Temple and Schur bounds for Ni₂Cu₂ as a square

Sites 1, 3 are Ni²⁺ (s = 1); sites 2, 4 are Cu²⁺ (s = 1/2). H = Σ J Sᵢ·Sⱼ over 4 bonds (model values, cm⁻¹):
J = 60 on 1–4
J = 50 on 2–3
J = 44 on 1–2
J = 40 on 3–4
Bound E(S), the lowest energy of total spin S, and find the ground state's spin.

Bounds are rounded outwards (lower ones down, upper ones up), and the squared elements w and the terms of Schur's sum are rounded up. Errors and differences come from the printed numbers.

With S(…) summing spins, H is H₀ = 44 S(1,3)·S(2,4) plus V = 16 S₁·S₄ + 6 S₂·S₃ − 4 S₃·S₄. If S(1,3) and S(2,4) have spins a and b, H₀ has Kambe's levels ε = −22 a(a+1) − 22 b(b+1) + 22 S(S+1). Piece by piece,
  16 S₁·S₄ ≥ −16×(1/2)×(1 + 1) = −16
  6 S₂·S₃ ≥ −6×(1/2)×(1 + 1) = −6
  −4 S₃·S₄ ≥ −4×1×(1/2) = −2
So V ≥ −16 − 6 − 2 = −24.

By Weyl, a sector's nth level is at least its nth ε − 24; ρ is this bound for n = 2. Its first Kambe state has ⟨H⟩ = η ≥ E, where each bond of V adds J × projection factors × the dot product of the groups it joins. V's squared elements w to other states follow from 6j symbols, and only nonzero ones are listed. Temple gives E ≥ η − Σw/(ρ − η) if η < ρ. The Schur complement gives E ≥ L if L < ρ and Σ w/(ε − 24 − L) ≤ η − L.

S = 1, 4 multiplets: (a, b) = (2, 1) at ε = −132, (1, 1) at −44, (0, 1) at 0, (1, 0) at 0.
  η = −132 + 16×(1/2)×(1/2)×(−3) + 6×(1/2)×(1/2)×(−3) − 4×(1/2)×(1/2)×(−3) = −145.5, and ρ = −68.
  To (1, 1) at −44: w = (16 − 6 + 4)²×5/48 < 20.42
  To (1, 0) at 0: w = (16 + 6 + 4)²×5/24 < 140.9
  Temple: E ≥ −145.5 − 161.32/77.5 ≥ −147.59.
  Schur: L = −146.91 works, as 20.42/78.91 + 140.9/122.91 ≤ 0.259 + 1.147 = 1.406 ≤ 1.41.

S = 0, 2 multiplets: (a, b) = (1, 1) at ε = −88, (0, 0) at 0.
  η = −88 + 16×(1/2)×(1/2)×(−2) + 6×(1/2)×(1/2)×(−2) − 4×(1/2)×(1/2)×(−2) = −97, and ρ = −24.
  To (0, 0) at 0: w = (16 + 6 + 4)²×1/2 = 338
  Temple: E ≥ −97 − 338/73 ≥ −101.64.
  Schur: L = −101.37 works, as 338/77.37 ≤ 4.369 ≤ 4.37.

Diagonalization certifies −146.655 ≤ E(1) ≤ −146.654. Errors from that upper end, relative to η − E ≈ −145.5 + 146.654 = 1.154, with Schur and Ritz keeping the lowest Kambe states exactly:
  Weyl: ≥ −156 (810%)
  Temple: ≥ −147.59 (81%)
  1 state: ≥ −146.91 (22%), ≤ −145.5 (100%)
  2 states: ≥ −146.84 (16%), ≤ −145.71 (82%)
Second-order perturbation theory, −145.5 − 20.42/88 − 140.9/132 ≈ −146.80, is too low by 13% of η − E.

For other spins Weyl gives E(2) ≥ −68 from (2, 1), E(3) ≥ 64 from (2, 1). So S = 1 is lowest, by between −101.37 + 146.654 = 45.284 and −97 + 146.655 = 49.655 cm⁻¹.